Anticommutation bounds for the Kitaev–Γ model on a 12-site fragment of the honeycomb lattice

With Pauli matrices X, Y, Z on 12 sites, H is the sum of
−2XᵢXⱼ + YᵢZⱼ + ZᵢYⱼ on i–j = 2–3, 4–5, 7–9, 8–11
−2YᵢYⱼ + XᵢZⱼ + ZᵢXⱼ on i–j = 4–6, 5–7, 8–9
−2ZᵢZⱼ + XᵢYⱼ + YᵢXⱼ on i–j = 1–4, 2–5, 6–8, 9–12, 10–11
Bound its lowest eigenvalue E₀.

Bounds, including those on the stars' eigenvalues, are rounded outwards (lower ones down, upper ones up). Percentages come from the printed bounds.

The 36 terms alone give E₀ ≥ −12×2 − 24×1 = −48. If strings P anticommute in pairs, (Σ cP)² = Σ c². Split H into such groups, and add up their minima:
  −2X₂X₃ − 2Z₂Z₅ ≥ −√8
  Z₂Y₃ + X₂Y₅ ≥ −√2
  −2X₄X₅ − 2Y₄Y₆ − 2Z₁Z₄ ≥ −√12
  Y₄Z₅ − 2Y₅Y₇ + Y₂X₅ ≥ −√6
  Z₄Y₅ + X₄Z₆ + X₁Y₄ ≥ −√3
  −2X₇X₉ − 2Y₈Y₉ − 2Z₉Z₁₂ ≥ −√12
  Y₇Z₉ + Z₈X₉ + Y₉X₁₂ ≥ −√3
  Z₇Y₉ + X₉Y₁₂ ≥ −√2
  −2X₈X₁₁ − 2Z₁₀Z₁₁ ≥ −√8
  Y₈Z₁₁ + X₈Z₉ − 2Z₆Z₈ ≥ −√6
  Z₈Y₁₁ + X₆Y₈ ≥ −√2
  Z₄X₆ + Y₆X₈ ≥ −√2
  the 6 terms left, one by one, ≥ −6
So E₀ ≥ −2×√8 − 6×1 − 4×√2 − 2×√12 − 2×√6 − 2×√3 ≥ −32.605.

Halving some terms between two groups does better:
  −2X₂X₃ − Z₂Z₅ ≥ −√5
  Y₂Z₃ + 0.5X₂Y₅ ≥ −√1.25
  Z₂Y₃ + 0.5Y₂X₅ ≥ −√1.25
  −X₄X₅ − 2Y₄Y₆ − 2Z₁Z₄ ≥ −3
  −X₄X₅ − 2Y₅Y₇ − Z₂Z₅ ≥ −√6
  0.5Y₄Z₅ + Z₄X₆ + Y₁X₄ ≥ −1.5
  0.5Y₄Z₅ + X₅Z₇ + 0.5X₂Y₅ ≥ −√1.5
  0.5Z₄Y₅ + X₄Z₆ + X₁Y₄ ≥ −1.5
  0.5Z₄Y₅ + Z₅X₇ + 0.5Y₂X₅ ≥ −√1.5
  −2X₇X₉ − Y₈Y₉ − 2Z₉Z₁₂ ≥ −3
  Y₇Z₉ + 0.5Z₈X₉ + Y₉X₁₂ ≥ −1.5
  Z₇Y₉ + 0.5X₈Z₉ + X₉Y₁₂ ≥ −1.5
  −X₈X₁₁ − Y₈Y₉ − 2Z₆Z₈ ≥ −√6
  −X₈X₁₁ − 2Z₁₀Z₁₁ ≥ −√5
  0.5Y₈Z₁₁ + 0.5Z₈X₉ + Y₆X₈ ≥ −√1.5
  0.5Y₈Z₁₁ + X₁₀Y₁₁ ≥ −√1.25
  0.5Z₈Y₁₁ + 0.5X₈Z₉ + X₆Y₈ ≥ −√1.5
  0.5Z₈Y₁₁ + Y₁₀X₁₁ ≥ −√1.25
So E₀ ≥ −2×√5 − 4×√1.25 − 2×3 − 2×√6 − 4×1.5 − 4×√1.5 ≥ −30.743.

Or split H into stars, each with half of each of one site's bonds. Their lowest eigenvalues are at least −2 for {1,3,10,12}, −2.68 for {2,6,7,11} and −3.346 for {4,5,8,9}, so E₀ ≥ −32.104.

From above, take a stabilizer state with X₂X₃ = Y₅Y₇ = Z₁Z₄ = Z₆Z₈ = Z₉Z₁₂ = Z₁₀Z₁₁ = +1 and Y₂Z₃ = X₅Z₇ = X₁Y₄ = X₆Y₈ = X₉Y₁₂ = X₁₀Y₁₁ = −1. Then Z₂Y₃ = X₂X₃·Y₂Z₃ = −1, Z₅X₇ = Y₅Y₇·X₅Z₇ = −1, Y₁X₄ = Z₁Z₄·X₁Y₄ = −1, Y₆X₈ = Z₆Z₈·X₆Y₈ = −1, Y₉X₁₂ = Z₉Z₁₂·X₉Y₁₂ = −1 and Y₁₀X₁₁ = Z₁₀Z₁₁·X₁₀Y₁₁ = −1. The other 18 terms average 0, as each anticommutes with one of these (X₄X₅ with Y₅Y₇, Y₄Z₅ with Y₅Y₇, Z₄Y₅ with X₅Z₇, X₇X₉ with Y₅Y₇, Y₇Z₉ with X₅Z₇, Z₇Y₉ with Y₅Y₇, X₈X₁₁ with Z₆Z₈, Y₈Z₁₁ with Z₆Z₈, …). So E₀ ≤ −6×2 − 12×1 = −24.

A Lanczos vector on 4096 states certifies E₀ ≤ −27.87504. Relative to that upper bound, the groups are 10% off, the stars 15% and the stabilizer state 14%. A moment bound minimizes ⟨H⟩ requiring only ⟨O†O⟩ ≥ 0, for O in the span of 1 and:
  the 36 single Paulis (594 moments after symmetry, 0.1 s): E₀ ≥ −47.070, 69% off
  the 36 terms, knowing only which anticommute (Lovász): E₀ ≥ −30.678, 10% off
  the terms, with their true products (534 moments): E₀ ≥ −30.033, 7.7% off
  + all strings on a site or bond (4644 moments, 22 s): E₀ ≥ −28.508, 2.3% off

Uncertified means of each type of term:
term | Lovász | last relaxation | a ground state
XX | 0.588 | 0.546 | 0.504
YZ | −0.588 | −0.507 | −0.462
ZY | −0.588 | −0.509 | −0.461
YY | 0.600 | 0.540 | 0.498
XZ | −0.600 | −0.498 | −0.451
ZX | −0.600 | −0.514 | −0.460
ZZ | 0.704 | 0.696 | 0.724
XY | −0.704 | −0.688 | −0.722
YX | −0.704 | −0.680 | −0.717